Si–H stretches of chloro(methyl)silane with 4 quanta

In chloro(methyl)silane (SMILES C[SiH2]Cl), take 2 Si–H bonds that share their Si atom, namely those of the SiH₂ group, and no other motion. With Δrᵢ a bond's extension and Morse parameters a = 1.48 Å⁻¹, let xᵢ = aᵢΔrᵢ ∈ ℝ, pᵢ = −i∂/∂xᵢ and yᵢ = 1 − exp(−xᵢ). Masses, angles and B3LYP/def2-SVP force constants, rounded, give in cm⁻¹

H = 38(p₁² + p₂²) − 0.87p₁p₂ + 33100(y₁² + y₂²) + 680y₁y₂.

With eigenvalues E₀ ≤ E₁ ≤ … counted by multiplicity, enclose the cluster E₁₀ to E₁₄, in which the bonds share 4 quanta. All claims are about this model, not about experiment.

Bounds, including derived ones and the highest Ritz value, are rounded outwards (lower ones down, upper ones up), and the fraction paid for each cross term is rounded up. Percentages come from the printed numbers.

Uncoupled, the Morse levels are 2243.034(v + ½) − 38(v + ½)². In products of those states the cluster's diagonal energies are 10437.9 for |40⟩, |04⟩; 10668.3 for |31⟩, |13⟩; 10745.0 for |22⟩. Moving one quantum gives elements such as ⟨40|H|31⟩ = −2.3 and ⟨31|H|22⟩ = −2.8; for harmonic bonds 1 and 2 with a single quantum it would be −0.435·29.51 + 340/29.51 = −1.3, where 29.51 is √(33100/38). The eigenvalues of this block are the usual local-mode estimate, and are not bounds.

To count levels, pay for each cross term out of its two squares (2|ab| ≤ a² + b²). That leaves 0.988 of the pᵢ² terms and 0.989 of the yᵢ² terms, so H is at least a sum of Morse oscillators with levels 2217.238(v + ½) − 37.544(v + ½)². It gives E₁₀ ≥ 10316.5, which is 121 too low. But it has just 15 states with at most 4 quanta, and the lowest of the others, |05⟩, proves E₁₅ ≥ 12158.3.

That is 1412 above the highest Ritz value in those 15 products, 10745.82, so Temple's inequality, with that Ritz vector's variance, gives E₁₄ ≥ 10742.43. For the other levels it would divide by spacings inside the cluster. Lehmann's method needs only the outer gap: if (H − λ)(H − 12158.3) is negative on a j-dimensional space, then E_(15−j) > λ. The table gives the distance between Lehmann's and Ritz's bounds before rounding (but with their floating-point margins), for three levels and for the widest in the cluster, which is also given relative to the cluster's spread of 307.

quanta in the basis | functions | E₀ | E₁₀ | E₁₄ | widest | widest/spread | time
≤ 4 | 15 | 1.7×10⁻⁵ | 1.5 | 3.4 | 3.4 | 1.1% | 20 ms
≤ 6 | 28 | 2.5×10⁻⁷ | 0.21 | 0.44 | 0.44 | 0.14% | 30 ms
≤ 8 | 45 | 1.3×10⁻⁷ | 0.0039 | 0.0058 | 0.0069 | 0.0022% | 40 ms
≤ 10 | 66 | 1.5×10⁻⁷ | 0.00012 | 0.00011 | 0.00013 | 4.2×10⁻⁵% | 50 ms

The best enclosures are 2224.09754 ≤ E₀ ≤ 2224.09755 and the following. The last column is the Ritz state's weight on products with all quanta in one bond, uncertified.

level | enclosure | block's eigenvalue | which is | weight
E₁₀ | [10437.2351, 10437.2353] | 10437.901 | too high | 1.00
E₁₁ | [10437.2357, 10437.2359] | 10437.902 | too high | 1.00
E₁₂ | [10667.3134, 10667.3137] | 10667.961 | too high | 0.0001
E₁₃ | [10667.7682, 10667.7684] | 10668.412 | too high | 0.0001
E₁₄ | [10744.6177, 10744.6179] | 10745.254 | too high | 6×10⁻⁹

The same calculation encloses the lower clusters. The lowest 2 levels of a cluster span [2.5061, 2.5062] with 1 quantum, [0.16288, 0.16290] with 2, [0.009150, 0.009170] with 3 and [0.00040, 0.00080] with 4. So for these Si–H bonds the span provably shrinks from 1 to 4 quanta.

Gaps and ratios use the printed bounds unless stated. Intermediate decimals and uncertified values are each rounded from full precision.